Combining N-representability conditions on a budget: 8 electrons in 8 orbitals of dicarbon monoxide with its C1–C2 bond stretched to 1.75 Å

Dicarbon monoxide (C₂O, SMILES [C]=C=O, with its heavy atoms numbered from the left), with its C1–C2 bond stretched from 1.32 to 1.75 Å. It lies along z. Bond lengths in Å: C2–O 1.16. We keep 8 electrons in 8 atom-centred combinations of ROHF/6-31G orbitals of the triplet, and freeze the other 12. They are 1 = p(C1→C2), 2 = sp(C2→C1), 3 = px(C2), 4 = px(O), 5 = py(C2), 6 = py(O), 7 = px(C1), 8 = py(C1).

H = Σ h_pq E_pq + ½ Σ (pq|rs)(E_pq E_rs − δ_qr E_ps), where E_pq = a_p†a_q + b_p†b_q, and a and b annihilate up and down electrons. Our bounds are for this finite model, defined by these rounded integrals, with h_pq = h_qp, (pq|rs) = (qp|rs) = (rs|pq) and all others zero. Repulsion integrals under 2 were replaced by their mean field. All energies are in millihartree.
h11 = −2561, h22 = −3485, h33 = −3249, h44 = −3497, h55 = −3249, h66 = −3497, h77 = −2349, h88 = −2349, h12 = −287, h34 = −141, h37 = −22, h47 = −3, h56 = −141, h58 = −22, h68 = −3
(11|11) = 686, (11|22) = 396, (11|33) = 313, (11|44) = 190, (11|55) = 313, (11|66) = 190, (11|77) = 559, (11|88) = 559, (22|22) = 750, (22|33) = 618, (22|44) = 321, (22|55) = 618, (22|66) = 321, (22|77) = 329, (22|88) = 329, (33|33) = 645, (33|44) = 376, (33|55) = 577, (33|66) = 368, (33|77) = 277, (33|88) = 272, (44|44) = 836, (44|55) = 368, (44|66) = 751, (44|77) = 176, (44|88) = 175, (55|55) = 645, (55|66) = 376, (55|77) = 272, (55|88) = 277, (66|66) = 836, (66|77) = 175, (66|88) = 176, (77|77) = 578, (77|88) = 519, (88|88) = 578
(12|12) = 9, (13|13) = 2, (15|15) = 2, (17|17) = 37, (18|18) = 37, (23|23) = 103, (25|25) = 103, (27|27) = 2, (28|28) = 2, (34|34) = 5, (35|35) = 34, (37|37) = 3, (46|46) = 42, (56|56) = 5, (58|58) = 3, (78|78) = 30
(11|12) = −15, (11|34) = −6, (11|37) = −4, (11|47) = 6, (11|56) = −6, (11|58) = −4, (11|68) = 6, (22|12) = 13, (22|34) = −10, (22|37) = −7, (22|56) = −10, (22|58) = −7, (33|12) = 7, (33|37) = −14, (33|56) = −2, (33|58) = −12, (44|12) = 4, (44|34) = −13, (44|37) = −10, (44|47) = 7, (44|56) = −12, (44|58) = −9, (44|68) = 6, (55|12) = 7, (55|34) = −2, (55|37) = −12, (55|58) = −14, (66|12) = 4, (66|34) = −12, (66|37) = −9, (66|47) = 6, (66|56) = −13, (66|58) = −10, (66|68) = 7, (77|12) = −17, (77|34) = −5, (77|37) = −6, (77|47) = 7, (77|56) = −4, (77|58) = −5, (77|68) = 6, (88|12) = −17, (88|34) = −4, (88|37) = −5, (88|47) = 6, (88|56) = −5, (88|58) = −6, (88|68) = 7
(12|37) = 3, (12|58) = 3, (13|17) = 3, (13|23) = 6, (15|18) = 3, (15|25) = 6, (17|23) = 12, (18|25) = 12, (23|24) = −7, (23|27) = 3, (25|26) = −7, (25|28) = 3, (34|56) = 3, (35|46) = 4, (35|78) = 2, (37|58) = 2

What is the best lower bound on the energy E of the lowest triplet that we can find, if the conditions that we add to P, Q and G may cost 6000 in all? The variational 2-RDM (two-electron reduced density matrix) lower bound, or bootstrap, is a semidefinite program. Its unknowns are the one- and two-body moments (expectation values), and it minimizes ⟨H⟩ under conditions that the true state meets. The moments that it finds, the minimizer, need not be those of any state. They can be taken real, and averaged over spin rotations and the changes of orbitals' signs that leave H unchanged. For an open shell, averaging over rotations makes the program smaller but the bound weaker. We start with the sum rules ⟨N⟩ = 8, ⟨E_pq N⟩ = 8⟨E_pq⟩ and ⟨S²⟩ = 2, and with ⟨O†O⟩ ≥ 0 for every O that removes two electrons (the P condition), adds two (Q) or moves one (G).

For orbital 1, say, n1 = E11, q1 = n1 − 1, S1 is its spin, and s1 projects on single occupation. A configuration lists the number of electrons in each orbital. The upper bound comes from a trial state, here the lowest triplet eigenvector, at −15674.849. Its main configurations, with their weights rounded down, are 02021111 12.3%, 02110211 12.3%, 11021111 7.8%, 11110211 7.8%, 02111111 7.4%, 02020211 6.7%. Numbers are computed in floating point unless they are called proved. Proved bounds are rounded outwards. Unproved energies and gains can be off by 1 in their last digit, as we round them so that they add up. Working uses the printed numbers, an expectation value given without working uses the unrounded moments, and a 0 may be a small number rounded.

P, Q and G give −15710.305, which leaves a gap of 35.456. We show a few of the moments, rounded, in units of 10⁻³. We mostly pick ones that differ a lot from the trial state's, or that a test below depends on.
moment | meaning | trial state | minimizer
s1 | p(C1→C2) singly occupied | 434 | 476
q3q5 | excess electrons in px(C2) times excess electrons in py(C2) | 11 | −30
q5q7 | excess electrons in py(C2) times excess electrons in px(C1) | 43 | 79
q7q8 | excess electrons in px(C1) times excess electrons in py(C1) | 7 | −25
S2·S7 | spin correlation of sp(C2→C1) and px(C1) | −16 | −47
S2·S8 | spin correlation of sp(C2→C1) and py(C1) | −16 | −47
E73 | an electron from px(C2) to px(C1) | 313 | 339
Against the trial state, the minimizer changes the terms of H that move no electrons by −42.19. Among the others, it saves most on moving an electron from px(C2) to px(C1) (−4.35), then an electron from py(C2) to py(C1) (−4.35), then a pair from sp(C2→C1) to px(C2) (−4.11).

Erdahl's T1 condition is ⟨O†O + OO†⟩ ≥ 0 for any sum O of products of three annihilators. The three-body terms cancel. T2 is like T1, but for products of a creator followed by two annihilators. The negative eigenvalues of the whole T1 matrix, over spin orbitals, add up to −845 in those units, with most weight on products of the orbitals 348 (3%), 567 (3%), 235 (3%) and 123 (3%). Those of T2 add up to −3780, led by 2†12 (2%), 2†34 (1%), 2†56 (1%) and 3†12 (1%).

To find the numbered tests, we scan thousands of simple inequalities at the minimizer, and pick a few that it breaks, favouring short ones with a large estimated gain.

(1) X = −q7 − q8, or 2 less the electrons in px(C1) and py(C1), takes integer values, so X² ≥ X.
⟨X⟩ = ⟨−q7 − q8⟩ = −(−173) − (−173) = 346
⟨X²⟩ = ⟨2 − s7 − s8 + 2 q7q8⟩ = 2000 − 822 − 822 + 2(−25) = 306
⟨½X(X − 1)⟩ = ½(306) − ½(346) = −20, which is impossible. The trial state gives 10.1. Mixing in 20/30.1 ≈ 66% of the trial state would repair it, so alone it can close at most that much of the gap.

(2) An odd number of electrons in py(C2) and py(O) leaves a net spin. With Y = q5 + q6 − 2 q7 − 1 and T = S5 + S6, Y + 2Tz is odd, so its square is at least 1, and averaging over rotations gives 3Y² + 4T² ≥ 3.
⟨Y²⟩ = ⟨7 − 2 q5 − 2 q6 + 4 q7 − s5 − s6 − 4 s7 + 2 q5q6 − 4 q5q7 − 4 q6q7⟩ = 7000 − 2(−271) − 2(447) + 4(−173) − 548 − 498 − 4(822) + 2(−386) − 4(79) − 4(−56) = 758
⟨T²⟩ = ⟨¾ s5 + ¾ s6 + 2 S5·S6⟩ = ¾(548) + ¾(498) + 2(−323) = 138.5
⟨3Y² + 4T² − 3⟩ = 3(758) + 4(138.5) − 3000 = −172, which is impossible. The trial state gives 185.

T2′ extends T2 by letting each of its two squares add its own single annihilators, on any of the same orbitals, to O.
(3) This tests the amplitude for moving two electrons from sp(C2→C1) to py(C2) and py(O) with the T2′ operators u = q1a5, v = q2a5 and w = E62a2, writing (u,v) for ⟨u†v + vu†⟩.
(u,u) = ⟨1 − s1⟩ = 1000 − 476 = 524
(v,v) = ⟨1 − s2⟩ = 1000 − 463 = 537
(w,w) = ⟨½ − ½ s2 − ½ q2q6⟩ = 500 − ½(463) − ½(202) = 167.5
(u,v) = ⟨q1q2⟩ = −527
(u,w) = 0
(v,w) = ⟨−E52E62⟩ = −67
For O = 3u + 3v + w, (O,O) = 9(524) + 9(537) + 167.5 + 18(−527) + 6(0) + 6(−67) = −171.5, which is impossible. The trial state gives 166.

(4) X = q3 + q4 + q5 + q6, the electrons in px(C2), px(O), py(C2) and py(O) less 4, takes integer values, so X² ≥ X.
⟨X⟩ = ⟨q3 + q4 + q5 + q6⟩ = −271 + 447 + (−271) + 447 = 352
⟨X²⟩ = ⟨4 − s3 − s4 − s5 − s6 + 2 q3q4 + 2 q3q5 + 2 q3q6 + 2 q4q5 + 2 q4q6 + 2 q5q6⟩ = 4000 − 548 − 498 − 548 − 498 + 2(−386) + 2(−30) + 2(−40) + 2(−40) + 2(89) + 2(−386) = 322
⟨½X(X − 1)⟩ = ½(322) − ½(352) = −15, which is impossible. The trial state gives 15.3.

Braces limit O to some orbitals. Three sets in braces give the orbitals for each of O's three factors. We can ask that a few orbitals have a positive reduced density matrix, with only the electron numbers and spins that the other orbitals can complete. Its higher moments are new unknowns, shared with any other condition on those orbitals. Three-positivity is ⟨O†O⟩ ≥ 0 for every O with terms of degree one and three, with the three-body moments as new unknowns.
A condition's cost is its number of Lagrange multipliers: one for an equation or inequality, and r(r + 1)/2 for each spin block with r rows, which makes 6304 for P, Q and G. Its least eigenvalue is that of its matrix at the current minimizer, in the moments' units, with a row for each distinct product of operators. Its gain is the rise in the bound when we add it and solve again. A density matrix has a row for each allowed state. Higher moments are chosen to make the least eigenvalue as large as possible, even where kept conditions share them.
These are the candidates, each tried on its own. Some come from the tests. The others are of types drawn at random, with any orbitals picked from many choices for a large estimated gain, at this minimizer or at the one with another candidate added.
condition | cost | least eigenvalue | gain
(a) (1) alone | 1 | – | 1.315
(b) density matrix of {5,6,7} | 105 | −1.1 | 0.621
(c) T2′ on {1,2,3} | 606 | −9.6 | 2.537
(d) T2′ on {1,2,5} | 606 | −9.6 | 2.537
(e) T1 on {1,2,3,5,6} | 875 | −9.5 | 3.490
(f) density matrix of {1,2,3,5} | 943 | −0.33 | 7.992
(g) three-positivity on {1,2,3} | 1094 | −7.0 | 3.000
(h) T1 on {3,4,6}{1,3,5,8}{2,3,5,7} | 3676 | −21 | 3.996

Do the gains add? We try some pairs.
conditions | cost | sum of their gains | gain together
(a) and (c) | 607 | 3.852 | 3.738
(a) and (d) | 607 | 3.852 | 3.738
(a) and (g) | 1095 | 4.315 | 4.131
(a) and (h) | 3677 | 5.311 | 5.144
(b) and (f) | 1048 | 8.613 | 9.099
(b) and (h) | 3781 | 4.617 | 4.505
(c) and (g) | 1700 | 5.537 | 3.000
(d) and (h) | 4282 | 6.533 | 5.842
(e) and (f) | 1818 | 11.482 | 8.045
(e) and (g) | 1969 | 6.490 | 5.027
(e) and (h) | 4551 | 7.486 | 6.823
(f) and (g) | 2037 | 10.992 | 7.992
Of these pairs, (e) and (f) overlap most, by 3.437. (b) and (f) help each other most, by 0.486.

These are all the combinations that fit the budget and leave no room for another candidate.
conditions | cost | sum of their gains | gain together
(a), (b), (c), (d), (e), (f) and (g) | 4230 | 21.492 | 9.638
(a), (b), (c), (d), (e) and (h) | 5869 | 14.496 | 8.751
(a), (b), (c), (d), (f) and (h) | 5937 | 18.998 | 11.341
(a), (b), (c), (g) and (h) | 5482 | 11.469 | 7.100
(a), (b), (d), (g) and (h) | 5482 | 11.469 | 7.726
(a), (b), (e), (f) and (h) | 5600 | 17.414 | 11.383
(a), (b), (e), (g) and (h) | 5751 | 12.422 | 8.820
(a), (b), (f), (g) and (h) | 5819 | 16.924 | 11.341
(a), (c), (d), (g) and (h) | 5983 | 13.385 | 7.649
We keep (a), (b), (e), (f) and (h). Adding up the separate gains would have chosen (a), (b), (c), (d), (e), (f) and (g), and lost 1.745.

The gap is now 24.073. What is still wrong with the minimizer?
moment | meaning | trial state | minimizer
q3 | excess electrons in px(C2) | −307 | −272
q3q8 | excess electrons in px(C2) times excess electrons in py(C1) | 43 | 62
S3·S7 | spin correlation of px(C2) and px(C1) | −29 | −58
S5·S8 | spin correlation of py(C2) and py(C1) | −29 | −57
E73 | an electron from px(C2) to px(C1) | 313 | 349
Against the trial state, the minimizer changes the terms of H that move no electrons by −27.14. Among the others, it saves most on moving an electron from px(C2) to px(C1) (−6.10), then an electron from py(C2) to py(C1) (−5.57), then a pair from sp(C2→C1) to px(C2) (−2.30).

The negative eigenvalues of T1 add up to −393, led by 134 (4%), 356 (4%), 128 (3%) and 568 (3%). Those of T2 add up to −1778, led by 6†56 (1%), 2†56 (1%), 2†34 (1%) and 8†56 (1%).

(5) X = q3 + q4 − q8 takes integer values, so X² ≥ X.
⟨X⟩ = ⟨q3 + q4 − q8⟩ = −272 + 446 − (−163) = 337
⟨X²⟩ = ⟨3 − s3 − s4 − s8 + 2 q3q4 − 2 q3q8 − 2 q4q8⟩ = 3000 − 560 − 499 − 831 + 2(−382) − 2(62) − 2(−51) = 324
⟨½X(X − 1)⟩ = ½(324) − ½(337) = −6.5, which is impossible. The trial state gives 13.2.

Leaving out each addition in turn would lose 0.177, 0.184, 0.042, 3.824 and 1.745. For comparison, P, Q and G would leave 18.778 with all of T1 at a cost of 15792, or 4.378 with all of T2′ at a cost of 164856.

For the member of the multiplet with Sz = S, which S₊ annihilates, instead of the average over rotations, P, Q and G alone would cost 18200 and leave an energy gap of 17.861.

For the conditions that we kept, the Lagrange multipliers write H as a constant plus terms with nonnegative expectation values (a sum-of-squares certificate, too long to print). Rounding them and the trial state, checking in exact arithmetic and rounding the result outwards proves −15698.922 ≤ E ≤ −15674.848.
Evaluating the certificate in the trial state shows where the remaining gap is, rounded so as to add up: 1.822 in P, 2.265 in Q, 14.389 in G, 0.550 in (1), 0.533 in the density matrix of {5,6,7}, 0.137 in T1 on {1,2,3,5,6}, 1.738 in the density matrix of {1,2,3,5} and 2.639 in T1 on {3,4,6}{1,3,5,8}{2,3,5,7}.